N-representability conditions along a potential curve: starting from 6 electrons in 6 orbitals of triplet para-benzyne with its C6–H10 bond stretched to 1.25 Å

We compare three geometries.
A. Triplet para-benzyne (C₆H₄, SMILES [c]1cc[c]cc1, with its heavy atoms numbered from the left), with its C6–H10 bond stretched from 1.08 to 1.25 Å. Bond lengths in Å: C4–C5, C1–C6 1.37; C5–C6 1.40.
B. Triplet para-benzyne, with its C6–H10 bond stretched from 1.08 to 1.45 Å. Bond lengths in Å: C4–C5, C1–C6 1.37; C5–C6 1.40.
C. Triplet para-benzyne, with its C6–H10 bond stretched from 1.08 to 2.45 Å. Bond lengths in Å: C4–C5, C1–C6 1.37; C5–C6 1.40.

We keep 6 electrons in 6 localized ROHF/6-31G orbitals of the triplet, and freeze the other 34. Filled in the mean field: 1 = σ(C6–H10), 2 = π(C4–C5–C6). Half filled: 3 = sp(C4), 4 = sp(C1). Empty: 5 = π*(C1–C6–C5), 6 = σ*(C6–H10).

H = Σ h_pq E_pq + ½ Σ (pq|rs)(E_pq E_rs − δ_qr E_ps), where E_pq = a_p†a_q + b_p†b_q, and a and b annihilate up and down electrons. Our bounds are for this finite model, defined by these rounded integrals, with h_pq = h_qp, (pq|rs) = (qp|rs) = (rs|pq) and all others zero. Repulsion integrals under 10 were replaced by their mean field. All energies are in millihartree. H leaves out the nuclear repulsion and the frozen electrons' energy, which change with the geometry, so only the gaps can be compared between geometries. Each integral is given at A/B/C.
h11 = −2235/−2081/−1631, h22 = −1881/−1864/−1807, h33 = −1577/−1573/−1559, h44 = −1575/−1562/−1493, h55 = −1633/−1600/−1498, h66 = −1537/−1567/−1510, h13 = 1/−3/−49, h14 = 7/0/−73, h16 = −183/−196/−237, h25 = 95/84/59, h34 = 15/14/23, h36 = −34/−38/1, h46 = −29/−30/−31
(11|11) = 628/571/414, (11|22) = 274/264/229, (11|33) = 168/164/154, (11|44) = 262/256/238, (11|55) = 377/358/297, (11|66) = 604/562/426, (22|22) = 390/391/392, (22|33) = 316/316/315, (22|44) = 221/220/217, (22|55) = 344/344/345, (22|66) = 275/268/249, (33|33) = 596/595/585, (33|44) = 170/170/168, (33|55) = 226/226/226, (33|66) = 169/167/166, (44|44) = 595/592/552, (44|55) = 337/337/329, (44|66) = 263/260/265, (55|55) = 433/434/433, (55|66) = 380/368/336, (66|66) = 626/593/466
(14|14) = 0/0/24, (15|15) = 24/21/13, (16|16) = 160/160/162, (25|25) = 67/67/68, (45|45) = 13/13/12, (46|46) = 0/11/33, (56|56) = 19/19/16
(11|13) = −19/−18/−17, (11|14) = −34/−32/−27, (11|16) = 15/16/16, (11|25) = −72/−65/−47, (11|36) = 17/19/26, (11|46) = 21/24/36, (22|13) = 0/0/17, (22|14) = 0/0/16, (22|16) = 54/58/72, (22|25) = 36/36/36, (22|36) = 0/0/−16, (33|13) = 19/21/34, (33|14) = 0/0/11, (33|16) = 24/25/28, (33|25) = 33/33/32, (33|34) = 0/0/−13, (33|36) = −21/−25/−46, (44|14) = 27/33/58, (44|16) = 36/38/37, (44|25) = −34/−33/−33, (44|34) = 0/0/−13, (44|46) = −36/−43/−80, (55|14) = 0/0/32, (55|16) = 95/100/116, (55|25) = −38/−38/−39, (55|46) = 0/0/−19, (66|13) = −19/−18/−15, (66|14) = −33/−31/−20, (66|16) = 0/0/37, (66|25) = −73/−69/−58, (66|36) = 18/20/26, (66|46) = 25/27/33
(12|15) = −13/−11/0, (12|56) = −10/−10/0, (13|16) = 0/0/20, (14|16) = 13/16/38, (14|46) = 0/0/−23, (15|26) = −10/0/0, (15|56) = 19/18/13, (16|25) = −28/−29/−33, (16|36) = −10/−10/−14, (16|46) = −17/−19/−27, (26|56) = −10/0/0

We want one set of conditions that bounds the energy E of the lowest triplet well at all three geometries. Which are needed where? The variational 2-RDM (two-electron reduced density matrix) lower bound, or bootstrap, is a semidefinite program. Its unknowns are the one- and two-body moments (expectation values), and it minimizes ⟨H⟩ under conditions that the true state meets. The moments that it finds, the minimizer, need not be those of any state. They can be taken real, and averaged over spin rotations and the changes of orbitals' signs that leave H unchanged. For an open shell, averaging over rotations makes the program smaller but the bound weaker. We start with the sum rules ⟨N⟩ = 6, ⟨E_pq N⟩ = 6⟨E_pq⟩ and ⟨S²⟩ = 2, and with ⟨O†O⟩ ≥ 0 for every O that removes two electrons (the P condition), adds two (Q) or moves one (G). At each step we try further conditions, going on to larger ones, up to a limit, if none gains much. We shortlist them by their results, and from that list keep the cheapest that lowers the largest gap at least nine tenths as much as the best.

For orbital 1, say, α1 = a1†a1, β1 = b1†b1, α1′ = 1 − α1, n1 = E11, m1 = 2 − n1, q1 = n1 − 1, S1 is its spin, and z1, s1 and d1 project on zero, single and double occupation. Numbers are computed in floating point unless they are called proved. Proved bounds are rounded outwards. Unproved energies and gains can be off by 1 in their last digit, as we round them so that they add up. Working uses the printed numbers, an expectation value given without working uses the unrounded moments, and a 0 may be a small number rounded.

The upper bounds come from trial states. Their main configurations are given as the number of electrons in each orbital, with their weights rounded down.
At A, the lowest triplet eigenvector is at −7191.526, with 221100 97.9%, 021102 1.2%, 201120 0.50%, 111111 0.13%, 211110 0.02%, 121002 0.02%.
At B, the lowest triplet eigenvector is at −6956.961, with 221100 97.0%, 021102 2.0%, 201120 0.49%, 111111 0.17%, 121002 0.05%, 021201 0.04%.
At C, the lowest triplet eigenvector is at −6291.942, with 221100 82.4%, 021102 9.9%, 121101 4.8%, 021201 0.90%, 121200 0.47%, 201120 0.41%.

Step 1. P, Q and G leave gaps of 2.445, 2.374 and 8.207.

We look at A. We show a few of the moments, rounded, in units of 10⁻⁴. We mostly pick ones that differ a lot from the trial state's, or that a test below depends on.
moment | meaning | trial state | minimizer
q3n5 | excess electrons in sp(C4) times electrons in π*(C1–C6–C5) | 0 | 90
S2·S4 | spin correlation of π(C4–C5–C6) and sp(C1) | 0 | 28
S4·S5 | spin correlation of sp(C1) and π*(C1–C6–C5) | 0 | 27
S4·S6 | spin correlation of sp(C1) and σ*(C6–H10) | 0 | −83
E52² | a pair from π(C4–C5–C6) to π*(C1–C6–C5) | −1430 | −1764
E53² | a pair from sp(C4) to π*(C1–C6–C5) | 0 | −1
E51E62 | electrons from σ(C6–H10) to π*(C1–C6–C5) and from π(C4–C5–C6) to σ*(C6–H10) | 104 | 286
Against the trial state, the minimizer changes the terms of H that move no electrons by +3.29. Among the others, it saves most on moving a pair from π(C4–C5–C6) to π*(C1–C6–C5) (−2.23), then two electrons from σ(C6–H10) and π(C4–C5–C6) to π*(C1–C6–C5) and σ*(C6–H10) (−0.90).

To find the numbered tests, we scan thousands of simple inequalities at the minimizer, and pick a few that it breaks, favouring short ones with a large estimated gain.

(1) An orbital that is empty or doubly occupied acts as a spin ½ (Anderson's pseudospin), which adding a pair flips. W = ¼[(n3 − 1)(n5 − 1) − (E35² + E53²)] is a product of the pseudospins of sp(C4) and π*(C1–C6–C5). It is ¼ or −¾ if neither is singly occupied, and otherwise 0. So W ≤ ¼(1 − s3).
⟨¼(1 − s3) − W⟩ = ⟨¼ + ¼ q3 − ¼ s3 − ¼ q3n5 + ½ E53²⟩ = 2500 + ¼(−1) − ¼(9973) − ¼(90) + ½(−1) = −16.5, which is impossible. The trial state gives 0.1.

We look at B.
moment | meaning | trial state | minimizer
d5 | π*(C1–C6–C5) doubly occupied | 53 | 85
m2q3 | holes in π(C4–C5–C6) times excess electrons in sp(C4) | 0 | 93
S1·S4 | spin correlation of σ(C6–H10) and sp(C1) | 0 | −146
S4·S6 | spin correlation of sp(C1) and σ*(C6–H10) | 0 | 82
E52² | a pair from π(C4–C5–C6) to π*(C1–C6–C5) | −1417 | −1702
Against the trial state, the minimizer changes the terms of H that move no electrons by +3.67. Among the others, it saves most on moving a pair from π(C4–C5–C6) to π*(C1–C6–C5) (−1.91), then two electrons from σ(C6–H10) and π(C4–C5–C6) to π*(C1–C6–C5) and σ*(C6–H10) (−0.89), then a pair from σ(C6–H10) to π*(C1–C6–C5) (−0.80).

(2) An odd number of electrons in π(C4–C5–C6) leaves a net spin. With Y = m2 − 2 q3 − 1 and T = S2 + 2 S5, Y + 2Tz is odd, so its square is at least 1, and averaging over rotations gives 3Y² + 4T² ≥ 3.
⟨Y²⟩ = ⟨5 − m2 + 4 q3 + 2 z2 − 4 s3 − 4 m2q3⟩ = 50000 − 187 + 4(10) + 2(76) − 4(9968) − 4(93) = 9761
⟨T²⟩ = ⟨¾ s2 + 3 s5 + 4 S2·S5⟩ = ¾(35) + 3(18) + 4(−18) = 8.25
⟨3Y² + 4T² − 3⟩ = 3(9761) + 4(8.25) − 30000 = −684, which is impossible. The trial state gives 16.4.

We look at C.
moment | meaning | trial state | minimizer
m1 | holes in σ(C6–H10) | 2829 | 3189
m2n5 | holes in π(C4–C5–C6) times electrons in π*(C1–C6–C5) | 219 | 367
S3·S6 | spin correlation of sp(C4) and σ*(C6–H10) | 120 | 22
E64 | an electron from sp(C1) to σ*(C6–H10) | 788 | 968
E41E43 | electrons from σ(C6–H10) to sp(C1) and from sp(C4) to sp(C1) | −2 | −242
Against the trial state, the minimizer changes the terms of H that move no electrons by +16.53. Among the others, it saves most on moving an electron from sp(C1) to σ*(C6–H10) (−6.22), then a pair from σ(C6–H10) to σ*(C6–H10) (−5.08), then an electron from σ(C6–H10) to sp(C1) (−4.58).

Erdahl's T1 condition is ⟨O†O + OO†⟩ ≥ 0 for any sum O of products of three annihilators. The three-body terms cancel.
(3) This tests the amplitude for moving two electrons from σ(C6–H10) and sp(C4) to sp(C1) with the T1 operators u = a1a3b3, v = a3b3a6 and w = a3a4b4, writing (u,v) for ⟨u†v + vu†⟩.
(u,u) = ⟨α1α3β3 + α1′α3′β3′⟩ = ⟨½ + ½ q3 − ½ s3 − ½ m1q3⟩ = 5000 + ½(27) − ½(9914) − ½(139) = −13, which is already impossible
(v,v) = ⟨α3β3α6 + α3′β3′α6′⟩ = ⟨½ − ½ q3 − ½ s3 + ½ q3n6⟩ = 5000 − ½(27) − ½(9914) + ½(−12) = 23.5
(w,w) = ⟨α3α4β4 + α3′α4′β4′⟩ = ⟨½ − ½ s4 + ½ q3q4⟩ = 5000 − ½(9719) + ½(76) = 178.5
(u,v) = ⟨−a6†a1 + a6†a1α3 + a6†a1β3⟩ = ⟨½ E61q3⟩ = ½(72) = 36
(u,w) = ⟨−a4†b4†b3a1⟩ = ⟨−½ E41E43⟩ = −½(−242) = 121
(v,w) = ⟨−a6†b3†b4a4⟩ = ⟨−½ E34E64⟩ = −½(270) = −135
For O = 4u − 3v − 3w, (O,O) = 16(−13) + 9(23.5) + 9(178.5) − 24(36) − 24(121) + 18(−135) = −4588, which is impossible. The trial state gives 1036.

(4) An odd number of electrons in π(C4–C5–C6), sp(C4) and π*(C1–C6–C5) leaves a net spin. With Y = m2 − q3 − n5 and T = S2 − S3 + S5, Y + 2Tz is odd, so 3Y² + 4T² ≥ 3.
⟨Y²⟩ = ⟨1 + m2 + n5 + 2 z2 − s3 + 2 d5 − 2 m2q3 − 2 m2n5 + 2 q3n5⟩ = 10000 + 214 + 203 + 2(77) − 9914 + 2(84) − 2(77) − 2(367) + 2(66) = 69
⟨T²⟩ = ⟨¾ s2 + ¾ s3 + ¾ s5 − 2 S2·S3 + 2 S2·S5 − 2 S3·S5⟩ = ¾(60) + ¾(9914) + ¾(36) − 2(33) + 2(−29) − 2(29) = 7325.5
⟨3Y² + 4T² − 3⟩ = 3(69) + 4(7325.5) − 30000 = −491, which is impossible. The trial state gives 8.5.

T2 is like T1, but for products of a creator followed by two annihilators. T2′ extends T2 by letting each of its two squares add its own single annihilators, on any of the same orbitals, to O. Braces limit O to some orbitals. Three sets in braces give the orbitals for each of O's three factors. Doublet or quartet limits O to that spin. We can ask that a few orbitals have a positive reduced density matrix, with only the electron numbers and spins that the other orbitals can complete. Its higher moments are new unknowns, shared with any other condition on those orbitals.
A condition's cost is its number of Lagrange multipliers: one for an equation or inequality, and r(r + 1)/2 for each spin block with r rows, which makes 2034 for P, Q and G. Its gain is the rise in the bound when we add it and solve again.
To search for good orbitals for a type of condition, we estimate the gains of many choices at one geometry, solve with up to three of the most promising, and list the best at that geometry. Other candidates may just take the orbitals of a numbered test. In all we solve with 18 conditions, and list 10.
condition | cost | gain at A | gain at B | gain at C | largest gap
(2) alone | 1 | 0.479 | 0.284 | 0.000 | 8.207
(4) alone | 1 | 0.013 | 0.010 | 0.145 | 8.062
quartet T2 on {4,6} | 3 | 0.025 | 0.000 | 0.000 | 8.207
(3) with any coefficients | 6 | 0.002 | 0.000 | 0.885 | 7.322
density matrix of {3,5} | 15 | 0.338 | 0.158 | 0.040 | 8.167
(1) for every choice of orbitals | 30 | 0.183 | 0.082 | 0.038 | 8.169
T2 on {1,6}†{3,4}{3,4} | 39 | 0.004 | 0.000 | 1.342 | 6.865
T1 on {3}{3,4}{1,4,6} | 39 | 0.032 | 0.023 | 2.382 | 5.825
T2 on {1,4,5,6}†{5}{2,5} | 88 | 0.353 | 0.294 | 0.499 | 7.708
T2′ on {1,6}†{3,4}{3,4} | 139 | 0.004 | 0.000 | 1.415 | 6.792
We keep T1 on {3}{3,4}{1,4,6}, and the gaps become 2.413, 2.351 and 5.825.

Step 2. The largest gap is at C.
moment | meaning | trial state | minimizer
d6 | σ*(C6–H10) doubly occupied | 1035 | 1253
z1 | σ(C6–H10) empty | 1119 | 1248
S1·S3 | spin correlation of σ(C6–H10) and sp(C4) | 131 | 489
S3·S6 | spin correlation of sp(C4) and σ*(C6–H10) | 120 | −200
E61² | a pair from σ(C6–H10) to σ*(C6–H10) | −5741 | −6192

(5) The spin of σ*(C6–H10) can't pair fully with sp(C4) and sp(C1) at once. They have spin j ≤ 1, and its product with a spin ½ is at least −(j + 1)/2. So S6·(S3 + S4) ≥ −s6.
⟨s6 + S3·S6 + S4·S6⟩ = 184 + (−200) + (−264) = −280, which is impossible. The trial state gives 485. Mixing in 280/765 ≈ 37% of the trial state would repair it, so alone it can close at most that much of the gap.

(6) The spin of sp(C4) can couple to σ(C6–H10) only while that holds one electron, and S1·S3 is −¾ in a singlet and ¼ in a triplet. So S1·S3 ≤ ¼ s1.
⟨¼ s1 − S1·S3⟩ = ¼(384) − 489 = −393, which is impossible. The trial state gives 17.

We solve with 29 conditions, and list 12.
condition | cost | gain at A | gain at B | gain at C | largest gap
(5) alone | 1 | 0.001 | 0.000 | 0.080 | 5.745
density matrix of {1,3} | 15 | 0.002 | 0.001 | 0.414 | 5.411
(6) for every choice of orbitals | 30 | 0.210 | 0.184 | 0.584 | 5.241
T2 on {3,4}†{1,6}{1,6} | 39 | 0.081 | 0.156 | 1.062 | 4.763
quartet T2 on {1,4,6} | 45 | 0.145 | 0.242 | 1.035 | 4.790
T2′ on {1,3} | 81 | 0.002 | 0.000 | 0.335 | 5.490
density matrix of {3,4,6} | 103 | 0.057 | 0.146 | 0.447 | 5.378
T2′ on {1,6}†{4}{1,6} | 115 | 0.067 | 0.172 | 0.976 | 4.849
T2 on {2,5}†{1,6}{5,6} | 126 | 0.626 | 0.374 | 0.054 | 5.771
T1 on {1,3,4,6} | 220 | 0.263 | 0.462 | 3.241 | 2.584
quartet T2 on {1,3,4,6} | 300 | 0.244 | 0.439 | 1.643 | 4.182
T2 on {1,3,6}†{1,4}{1,4,6} | 345 | 0.236 | 0.465 | 2.132 | 3.693
We keep T1 on {1,3,4,6}, and the gaps become 2.150, 1.889 and 2.584.

Step 3. The largest gap is at C.
moment | meaning | trial state | minimizer
d5 | π*(C1–C6–C5) doubly occupied | 50 | 85
m2 | holes in π(C4–C5–C6) | 120 | 213
m2n5 | holes in π(C4–C5–C6) times electrons in π*(C1–C6–C5) | 219 | 371
S4·S5 | spin correlation of sp(C1) and π*(C1–C6–C5) | 0 | 38
E52² | a pair from π(C4–C5–C6) to π*(C1–C6–C5) | −1401 | −1741

(7) This tests a diagonal element of T2 on π(C4–C5–C6), sp(C4) and π*(C1–C6–C5), with u = a3†a2a5.
(u,u) = ⟨α2α3′α5 + α2′α3α5′⟩ = ⟨¼ m2 + ¼ n5 + ¼ m2q3 − ¼ m2n5 − ¼ q3n5 − ⅓ S2·S3 + ⅓ S2·S5 − ⅓ S3·S5⟩ = ¼(213) + ¼(204) + ¼(77) − ¼(371) − ¼(85) − ⅓(27) + ⅓(−28) − ⅓(28) ≈ −18.2, which is impossible. The trial state gives 0.4.

(8) W = S2·S5 − S4·S5 vanishes unless π*(C1–C6–C5) has an unpaired electron. If only orbital 2 has one too, W ≥ −¾, and if only 4 has, W ≥ −¼. If both have, W is 0 in the quartet and ±½√3 in the doublets. So, rounding down, W ≥ −⅞ s5.
⟨⅞ s5 + S2·S5 − S4·S5⟩ = ⅞(33) + (−28) − 38 ≈ −37, which is impossible. The trial state gives 2.3.

We solve with 22 conditions, and list 11.
condition | cost | gain at A | gain at B | gain at C | largest gap
(8) alone | 1 | 0.066 | 0.083 | 0.115 | 2.469
(7) alone | 1 | 0.003 | 0.003 | 0.099 | 2.485
T1 on {2}{5}{2,3,4} | 18 | 0.202 | 0.294 | 0.330 | 2.254
T2 on {1,3,4,6}†{2}{2,5} | 88 | 0.401 | 0.309 | 0.487 | 2.097
T2′ on {3,4,5}†{2}{5} | 111 | 0.182 | 0.266 | 0.291 | 2.293
quartet T2 on {1,2,5,6} | 300 | 0.894 | 0.471 | 0.035 | 2.549
density matrices of {2,3,5}, {2,4,5} and {3,4,5} | 309 | 0.853 | 0.997 | 0.412 | 2.172
T2 on {2,3,5}†{4,5}{2,4,5} | 345 | 0.414 | 0.413 | 0.297 | 2.287
T2′ on {2,4,5} | 606 | 0.300 | 0.292 | 0.159 | 2.425
T1 on {5,6}{1,2,4}{2,3,4,6} | 823 | 1.335 | 1.081 | 0.832 | 1.752
T1 on {1,2,3,5,6} | 875 | 1.447 | 1.021 | 0.670 | 1.914
We keep T1 on {5,6}{1,2,4}{2,3,4,6}, and the gaps become 0.815, 0.808 and 1.752.

Step 4. The largest gap is at C.
moment | meaning | trial state | minimizer
d5 | π*(C1–C6–C5) doubly occupied | 50 | 70
m1m2 | holes in σ(C6–H10) times holes in π(C4–C5–C6) | 48 | 212
m1n5 | holes in σ(C6–H10) times electrons in π*(C1–C6–C5) | 51 | 210
S2·S5 | spin correlation of π(C4–C5–C6) and π*(C1–C6–C5) | −15 | −25
E61E52 | electrons from σ(C6–H10) to σ*(C6–H10) and from π(C4–C5–C6) to π*(C1–C6–C5) | 765 | 981

(9) The spin of π(C4–C5–C6) can couple to π*(C1–C6–C5) only while that holds one electron. So S2·S5 ≥ −¾ s5.
⟨¾ s5 + S2·S5⟩ = ¾(27) + (−25) = −4.75, which is impossible. The trial state gives 0.

We solve with 31 conditions, and list 12. From a long list like this one we also drop some at random, but never the best of all at that geometry.
condition | cost | gain at A | gain at B | gain at C | largest gap
density matrix of {2,5} | 15 | 0.022 | 0.000 | 0.037 | 1.715
(9) for every choice of orbitals | 30 | 0.000 | 0.000 | 0.033 | 1.719
T2 on {5}†{1,2,3}{1,3,5,6} | 255 | 0.067 | 0.081 | 0.128 | 1.624
quartet T2 on {1,2,5,6} | 300 | 0.267 | 0.081 | 0.046 | 1.706
density matrices of {1,2,5}, {1,2,6} and {2,5,6} | 309 | 0.248 | 0.112 | 0.134 | 1.618
T2 on {1,2,4,5,6}†{3}{1,3,6} | 380 | 0.055 | 0.081 | 0.065 | 1.687
density matrix of {1,3,5,6} | 813 | 0.372 | 0.272 | 0.338 | 1.414
T2′ on {1,4,5,6}†{3}{1,3,4,6} | 819 | 0.061 | 0.105 | 0.116 | 1.636
T1 on {1,2,3,5,6} | 875 | 0.410 | 0.256 | 0.245 | 1.507
all of T1 | 2695 | 0.629 | 0.569 | 0.659 | 1.093
T2′ on {1,3,4,6} | 2928 | 0.073 | 0.107 | 0.182 | 1.570
T2 on {2,3,4,5,6}†{1,2,5,6}{1,2,5,6} | 3705 | 0.332 | 0.136 | 0.218 | 1.534
We keep all of T1, and the gaps become 0.186, 0.239 and 1.093.

Step 5. The largest gap is at C.
moment | meaning | trial state | minimizer
m2 | holes in π(C4–C5–C6) | 120 | 153
n5 | electrons in π*(C1–C6–C5) | 121 | 153
S1·S3 | spin correlation of σ(C6–H10) and sp(C4) | 131 | 149
E52² | a pair from π(C4–C5–C6) to π*(C1–C6–C5) | −1401 | −1544
E61E52 | electrons from σ(C6–H10) to σ*(C6–H10) and from π(C4–C5–C6) to π*(C1–C6–C5) | 765 | 864

We solve with 8 conditions, and list 5.
condition | cost | gain at A | gain at B | gain at C | largest gap
density matrix of {1,3,4,6} | 813 | 0.028 | 0.062 | 0.304 | 0.789
T2′ on {1,4,6}†{3,4,6}{1,3,4,6} | 1602 | 0.003 | 0.024 | 0.158 | 0.935
density matrices of {1,2,3,4} and {1,3,4,6} | 1626 | 0.048 | 0.066 | 0.404 | 0.689
T2′ on {1,3,4,6} | 2928 | 0.007 | 0.038 | 0.179 | 0.914
T2′ on {1,3,4,5,6}†{1,3,4,6}{1,4,5,6} | 9150 | 0.045 | 0.040 | 0.271 | 0.822
We keep the density matrices of {1,2,3,4} and {1,3,4,6}, and the gaps become 0.138, 0.173 and 0.689.

The non-parallelity error, the largest gap less the smallest, has gone from 5.833 to 0.551. For comparison, P, Q and G would leave 0.186, 0.239 and 1.093 with all of T1 at a cost of 2695, or 0.017, 0.037 and 0.343 with all of T2′ at a cost of 30201.

For the member of the multiplet with Sz = S, which S₊ annihilates, instead of the average over rotations, P, Q and G alone would cost 5772 and leave an energy gap of 1.115 at A, 0.762 at B and 1.358 at C.

For the conditions that we kept, the Lagrange multipliers write H as a constant plus terms with nonnegative expectation values (a sum-of-squares certificate, too long to print). Rounding them and the trial states, checking in exact arithmetic and rounding the result outwards proves −7191.665 ≤ E(A) ≤ −7191.526, −6957.135 ≤ E(B) ≤ −6956.960 and −6292.632 ≤ E(C) ≤ −6291.942.
Evaluating the certificate in the trial state shows where the remaining gap at C is, rounded so as to add up: 0.180 in P, 0.008 in Q, 0.284 in G, 0.001 in T1 on {5,6}{1,2,4}{2,3,4,6}, 0.102 in all of T1 and 0.114 in the density matrices of {1,2,3,4} and {1,3,4,6}. The other conditions have under 0.001 each.